Finite-size gap criteria for a qutrit chain with a matrix-product ground state

On an infinite chain with the states |0⟩, |1⟩, |2⟩, Ω has amplitudes ⋯A(s₁)A(s₂)⋯, where
A(0) = [[0,0], [1,0]]
A(1) = [[0,1], [−2,0]]
A(2) = [[2,0], [0,0]]
In H = Σhᵢ, each h projects 2 adjacent sites on the kernel of their density matrix in Ω. Bound the bulk gap Δ.

All bounds are rounded outwards (lower ones down, upper ones up). The percentage width comes from the printed bounds, as does the percentage after “at least”, which is rounded down.

The entries of A(s₁)A(s₂) give the 2-site states that occur in Ω:
(1,1): |10⟩ − 2|11⟩ + 4|22⟩
(1,2): 2|21⟩
(2,1): 2|02⟩ − 4|12⟩
(2,2): |01⟩ − 2|11⟩
They span 4 of 9 dimensions. Products of length 2 span all 2×2 matrices and 3 sites have exactly 4 zero-energy states. So on any longer stretch those differ only by their end indices, and Ω is the infinite chain's only one. The range of h is the orthogonal complement, spanned by these orthogonal vectors (squared norms in brackets):
φ₁ = |00⟩ (1)
φ₂ = |20⟩ (1)
φ₃ = 2|01⟩ + 2|10⟩ + |11⟩ (9); φ₄ = 16|01⟩ − 20|10⟩ + 8|11⟩ + 9|22⟩ (801)
φ₅ = 2|02⟩ + |12⟩ (5)

H² is H plus anticommutators, and only those of overlapping terms can be negative. Projectors obey {h₁,h₂} ≥ −c(h₁ + h₂), where c² is the largest eigenvalue x < 1 of h₁h₂. Its distinct blocks with such an x above 0, with the inner products of the unnormalized vectors:
φ₁|1⟩, φ₃|0⟩, φ₃|1⟩, φ₄|0⟩, φ₄|1⟩, φ₅|2⟩ against |1⟩φ₁, |2⟩φ₂, |0⟩φ₃, |1⟩φ₃, |0⟩φ₄, |1⟩φ₄: [[0,0,2,0,16,0], [2,0,4,2,−40,−20], [0,0,2,5,16,40], [−20,9,32,16,−320,−160], [0,0,16,−32,128,−256], [0,0,0,0,18,9]]; (7921x − 20)(7921x − 5780)(x − 1)³ = 0; x = 0.730
φ₁|2⟩, φ₂|1⟩, φ₃|2⟩, φ₄|2⟩ against |2⟩φ₃, |2⟩φ₄, |0⟩φ₅, |1⟩φ₅: [[0,0,2,0], [2,16,0,0], [0,0,2,5], [0,81,16,−32]]; (x − 1)(7921x³ − 12185x² + 4696x − 16) = 0; x = 0.805
φ₂|2⟩ against |2⟩φ₅: [[2]]; 5x − 4 = 0; x = 4/5
So c ≤ 0.898: H² ≥ (1 − 2c)H has coefficient −0.796 and fails.

Finite-size criteria. Let εₘ be the least nonzero level of m consecutive terms. Here ε₆ ≥ 0.0835, so for weights wⱼ the translates of (Σwⱼhⱼ)² sum to at least ε₆(Σwⱼ)²H/6, by Cauchy–Schwarz. That sum counts the products of terms n apart with weight qₙ = Σwⱼwⱼ₊ₙ. Compared with q₁H², it lacks only products of commuting terms, which are ≥ 0, and h² = h bounds its excess.
Knabe's flat weights: w = (1, 1, 1, 1, 1, 1), q = (6, 5, 4, 3, 2, 1), so 5H² + H ≥ (6²/6)·0.0835H, which is empty unless ε₆ > 1/6.
Gosset and Mozgunov's j(m + 1 − j): w = (3, 5, 6, 6, 5, 3), q = (140, 126, 96, 61, 30, 9), so 126H² + 14H ≥ (28²/6)·0.0835H, which is empty unless ε₆ > 3/28.

The transfer map E(X) = ΣA(s)XA(s)ᵀ is [[4,1], [5,0]] on X₁₁,X₂₂ and [[0,−2], [−2,0]] on X₁₂,X₂₁. From (x + 2)(x + 1)(x − 2)(x − 5) = 0 its top eigenvalue is λ = 5, with left eigenvector L = diag(5, 1) and right R = diag(1, 1). The next in modulus is 2, so the correlation length is 1.09.

Upper bound. Superpose, with phases zˣ = e^(ikx), the states in which site x has B in place of A, where B(0) = e₁₁, B(1) = −4e₁₁, B(2) = 0 in matrix units eᵢⱼ. A term of H feels only the copies with B under it, and each φ contributes:
φ | N = ⟨φ|BA + zAB⟩ | tr(N†LNR)/‖φ‖²
φ₁ | ze₂₁ | 1
φ₂ | 2ze₁₁ | 20
φ₃ | −2e₁₂ − 4ze₂₁ | 4
φ₄ | −16e₁₂ + 40ze₂₁ | 320/89
φ₅ | −4e₁₁ | 16
The sum 3969/89, over λ²tr(LR) = 150, is the energy per site: 1323/4450 at k = 0. Copies 0,1,2,3 sites apart overlap by 17/6, 0, 12/25, 0, and the Fourier sum of all overlaps is the squared norm per site, 167/42. So Δ ≤ 0.0748. The single mode Σₓe^(ikx)(Oₓ − ⟨O⟩)Ω with O = |1⟩⟨2| and k = 0 gives 0.144. Optimizing B on 1, 2, 3, 4, 5 sites (8, 24, 72, 216, 648 parameters, 2 s) gives Δ ≤ 0.07442, 0.07411, 0.07402, 0.07402, 0.07402 at k = 0.

The lower bounds from each length follow, but no length makes a finite-size criterion positive. A semidefinite program also finds a γ for which H² − γH splits into positive m-term pieces and positive distant products, so Δ ≥ γ.
m | largest matrix | εₘ ≥ | unknowns in the program | γ | seconds
2 | 11 | 0.1029 | 6 | 0.0504 | 0.05
3 | 32 | 0.1044 | 82 | 0.0707 | 0.1
4 | 85 | 0.0899 | 810 | 0.07337 | 0.6
5 | 244 | 0.0899 | 7292 | 0.07378 | 69
6 | 663 | 0.0835 | – | not run | 0.9

So 0.07378 ≤ Δ ≤ 0.07402, a width of 0.32% of the upper bound. The level ε₆ exceeds Δ by at least 12%.

Multiplying A(1) by t and rebuilding h gives these brackets, from γ on 4 terms and B on 4 sites:
t | correlation length | Δ
1/3 | 0.345 | 0.441 to 0.442
1/2 | 0.474 | 0.282 to 0.283
1 | 1.09 | 0.0733 to 0.0741
2 | 3.70 | 0.00294 to 0.00596
3 | 8.12 | 0 to 0.000971